A two-dimensional exciton moving across a magnetic field

An electron and a hole with mass ratio m_h/m_e = 7 have pseudomomentum K = 1 across a field B = 0.5, which puts their guiding centres K/B = 2 apart. In units with reduced mass and Coulomb coupling 1, their relative motion has H = ½(p + A)² + (7/512)(x − 2)² + (7/512)y² − 1/r, with A = (−0.1875y, 0.1875x). Enclose E, the lowest level, in the 2D continuum.

Bounds, including intermediate ones, are rounded outwards (lower ones down, upper ones up). Gaps and percentages come from the printed numbers.

Expanded, H = H₀ − 1/r with H₀ = ½p² + 0.03125r² − (7/128)x + 0.1875L_z + 7/128. Its normal modes have Ω⁴ − (25/128)Ω² + 7.477e-4 = 0, or Ω = 0.0625 and 0.4375. So its spectrum starts at E₀ = 0.25.

By the diamagnetic inequality, 0.499(p + A)² − 1/r ≥ −2/0.998. The rest of H is at least 0.007, so E ≥ −1.998. Giving 0.2p² to the attraction puts its level n = 1/2 at −2/0.4. Then H₀ − 0.2p² has Ω⁴ − (93/640)Ω² + 5.493e-6 = 0, or Ω = 0.006149 and 0.3811; and a classical minimum of −21/64, so it's at least −0.135. Together, E ≥ −5.135. From above, the trial function e^(−λr) with n, m = 1/2, 0 has ⟨H⟩ = 0.5λ² − 2λ + 7/128 + (3/64)/λ², and λ = 2 gives E ≤ −1.933.

To prove E ≥ ε, show that H − ε has no negative eigenvalue. For a share t of the kinetic energy, write H − ε = [t(p² + λ²)/2 − 1/r] + W. The bracket is diagonal in the Sturmians, which are Coulomb functions with the common exponent λ and ⟨1/r⟩ = 1. Its entries are tλn − 1, with n = radial nodes + |m| + ½, so only the first few are negative. If W ≥ 0, then W ≥ WP(PWP)⁻¹PW for any projector P (Aronszajn), and with P on a few Sturmians that leaves a finite matrix. For one function φ, with w = ⟨s, Wφ⟩ on each Sturmian s, the determinant changes sign, so that one negative eigenvalue is lifted, if ⟨φ, Wφ⟩ + Σw²/(tλn − 1) < 0. Sturmians left out of a table have w = 0.

Take t = 0.42, λ = 2 and ε = −1.94. Then H₀ − 0.21p² has Ω⁴ − 0.1428Ω² + 1.196e-6 = 0, or Ω = 0.002894 and 0.3779; and a classical minimum of −189/256, so it's at least −0.54789. That is at least ε + tλ²/2 = −1.1, so W ≥ 0. For the single Sturmian φ with n, m = 1/2, 0, which L_z annihilates,
  Wφ = [0.58/r − 0.0053125 + 0.03125r² − (7/128)x]φ.
The table has each operator's element between s and φ at λ = 1. By scaling, w is their sum with the weights −0.0053125/2 ≈ −0.0026563, 0.03125/2³ ≈ 0.0039063 and −0.0546875/2² ≈ −0.013672, plus 0.58 for s = φ.
s (n, m) | overlap | r² | x | w | tλn − 1 | w²/(tλn − 1)
1/2, 0 | 1/2 | 3/4 | 0 | 0.5816 | −0.58 | −0.5832
3/2, 0 | −1/2 | −9/4 | 0 | −0.007461 | 0.26 | 2.1e-4
3/2, 1 | 0 | 0 | 3√2/8 | −0.007251 | 0.26 | 2.0e-4
3/2, −1 | 0 | 0 | 3√2/8 | −0.007251 | 0.26 | 2.0e-4
5/2, 0 | 0 | 9/4 | 0 | 0.008789 | 1.1 | 7.0e-5
5/2, 1 | 0 | 0 | −√6/8 | 0.004186 | 1.1 | 1.6e-5
5/2, −1 | 0 | 0 | −√6/8 | 0.004186 | 1.1 | 1.6e-5
7/2, 0 | 0 | −3/4 | 0 | −0.002930 | 1.94 | 4.4e-6
The last column and ⟨φ, Wφ⟩ = 0.5816 add up to −8.8e-4 < 0. That lifts the bracket's only negative entry, so E ≥ −1.94.

Now P takes all Sturmians with n ≤ N. The upper bound is Rayleigh–Ritz's in the same shells, with its own λ, and both are checked in interval arithmetic.
N | functions | λ | t | lower | upper | gap/binding | seconds, given λ
1/2 | 1 | 2 | 0.42 | −1.9363 | −1.93359 | 0.0012 | 0.01
3/2 | 4 | 1.8 | 0.42 | −1.93408 | −1.933940 | 6.4e-5 | 0.01
5/2 | 9 | 1.8 | 0.42 | −1.9339792 | −1.9339680 | 5.1e-6 | 0.01
9/2 | 25 | 2 | 0.42 | −1.933971085 | −1.933971072 | 6.0e-9 | 0.02
The binding energy obeys 2.183971072 ≤ E₀ − E ≤ 2.183971085, and relative gaps use its lower end. The earlier lower bounds fall short of the best upper one by 2.9% (diamagnetic inequality), 147% (shared kinetic energy) and 0.28% (one-function projection).

Perturbation theory from −2 adds 17/256 at first order, and −1.516e-4 (|m| = 0) and −2.453e-4 (|m| = 1) at second order. Its total, −1.9339907, is below the best lower bound by 0.00090% of the binding energy.

The best Ritz function's moments (uncertified), with the first trial's in brackets, are ⟨1/r⟩ ≈ 4.02 (4.00), ⟨x²⟩ ≈ 0.183 (0.188), ⟨y²⟩ ≈ 0.183 (0.188), ⟨x⟩ ≈ 0.00854 (0) and ⟨L_z⟩ ≈ −1.90e-5 (0). The weights of abs(m) = 0 and 1 are 0.99989 and 1.1e-4.

Varying K/B, which leaves E₀ the same:
K/B | binding at least | at most
0.2 | 2.2378 | 2.2379
1.2 | 2.2188 | 2.2189
2 | 2.1839 | 2.1840
2.6 | 2.1463 | 2.1464

The lowest level of H + gx is concave in g, and its slope is the mean ⟨x⟩. So the chords between lower bounds at ±g and E ≤ −1.933971072 enclose that mean.
g | lower at g | lower at −g | mean ≥ | ≤
0.02 | −1.933831613 | −1.934173171 | 0.0069 | 0.0102
0.002 | −1.933954323 | −1.933988473 | 0.00837 | 0.00871
0.0002 | −1.933969380 | −1.933972795 | 0.00846 | 0.00862
The exciton's velocity is dE/dK = 7/128·(2 − ⟨x⟩), so 0.1089035 ≤ dE/dK ≤ 0.1089124, against 7/64 without the field.